A one-dimensional cluster A₂B with contact forces

The real line holds two bosons A of mass 5 and one particle B of mass 1. H = Σpᵢ²/2mᵢ + Σgᵢⱼδ(xᵢ − xⱼ) over three pairs (ħ = 1), where g(AA) = −2 and g(AB) = −3. Is A₂B stable, and where is the bottom E of its spectrum?

Decimal bounds, including those on the margin of stability, are rounded outwards (lower ones down, upper ones up). Percentages come from the printed bounds.

A pair of reduced mass μ has the cusp exp(−κ|x|), with κ = −μg: κ(AA) = 2 × 5/2 = 5 and κ(AB) = 3 × 5/6 = 5/2. So A₂ is bound at −½ × 5 × 2 = −5 and AB is bound at −½ × 5/2 × 3 = −15/4.

Hall–Post: the internal kinetic energy is the sum of the pairs' relative ones with weights (mᵢ + mⱼ)/11, and each weight divides that pair's energy. That gives E ≥ −5/(10/11) − 2 × (15/4)/(6/11) = −77/4 = −19.2500.

Barta: E is at least the least Hψ/ψ of any positive ψ. The product ψ of the three cusps cancels every δ, and decays in each gap at the rate a = Σκ of the pairs spanning it. With vᵢ = −∂ᵢ ln ψ/mᵢ, the two orderings up to reflection have
ordering | a | v | Hψ/ψ = −Σ½mv² | probability
AAB | 15/2, 5 | −3/2, 1/2, 5 | −45/8 − 5/8 − 25/2 = −75/4 | 3/4
ABA | 15/2, 15/2 | −3/2, 0, 3/2 | −45/8 − 45/8 = −45/4 | 1/4
The least value, in AAB, proves E ≥ −75/4 = −18.7500. The probabilities go as 1/Πa, halved for ABA with no separate mirror image, and averaging gives E ≤ −135/8 = −16.8750.

The v need not be a gradient. Squaring ∂ᵢ + mᵢvᵢ proves E ≥ −max Σ½mv² whenever the separation speeds of two neighbours, before and after their exchange, add up to at least −2g: 4 for AA and 6 for AB. The optimum rounds to this, with v reversed and negated in mirror images.
ordering | v | Σ½mv²
AAB | −1.47, 0.53, 4.68 | 17.0557
ABA | −1.85, 0, 1.85 | 17.1125
In AAB, for instance, AA has 2 × 2 = 4 and AB has 4.15 + 1.85 = 6 with ABA. Hence E ≥ −17.1125.

For an upper bound, let the rate in a gap depend freely on the two groups that it separates: a = 7.8 for A–AB and 4.8 for B–A₂.
ordering | probability | v | Σ½mv² | contacts Σga
AAB | 0.7647 | −1.56, 0.6, 4.8 | 18.50 | −15.6 − 14.4 = −30
ABA | 0.2353 | −1.56, 0, 1.56 | 12.17 | −23.4 − 23.4 = −46.8
The unrounded entries give E ≤ −16.9397, and sums of 3, 8 and 24 such functions, with identical particles told apart and then symmetrized, give −16.9619, −16.9741 and −16.9759 (0.61 s).

Against E ≤ −16.9759, relative gaps are 13% for Hall–Post, 10% for Barta and 0.54% for the unrounded v, whose bound is −17.0672 (6 ms). Uncertified, the optimum's multipliers (and the trial state) give probability 0.798 (0.776) to AAB and 0.202 (0.224) to ABA, while ⟨δ⟩ is 5.86 (5.97) for AA and 3.74 (3.67) for AB.

Thresholds are −5 for B + A₂ and −15/4 for A + AB. So A₂B is stable, by at least 11.9759 and at most 12.0672, against B + A₂.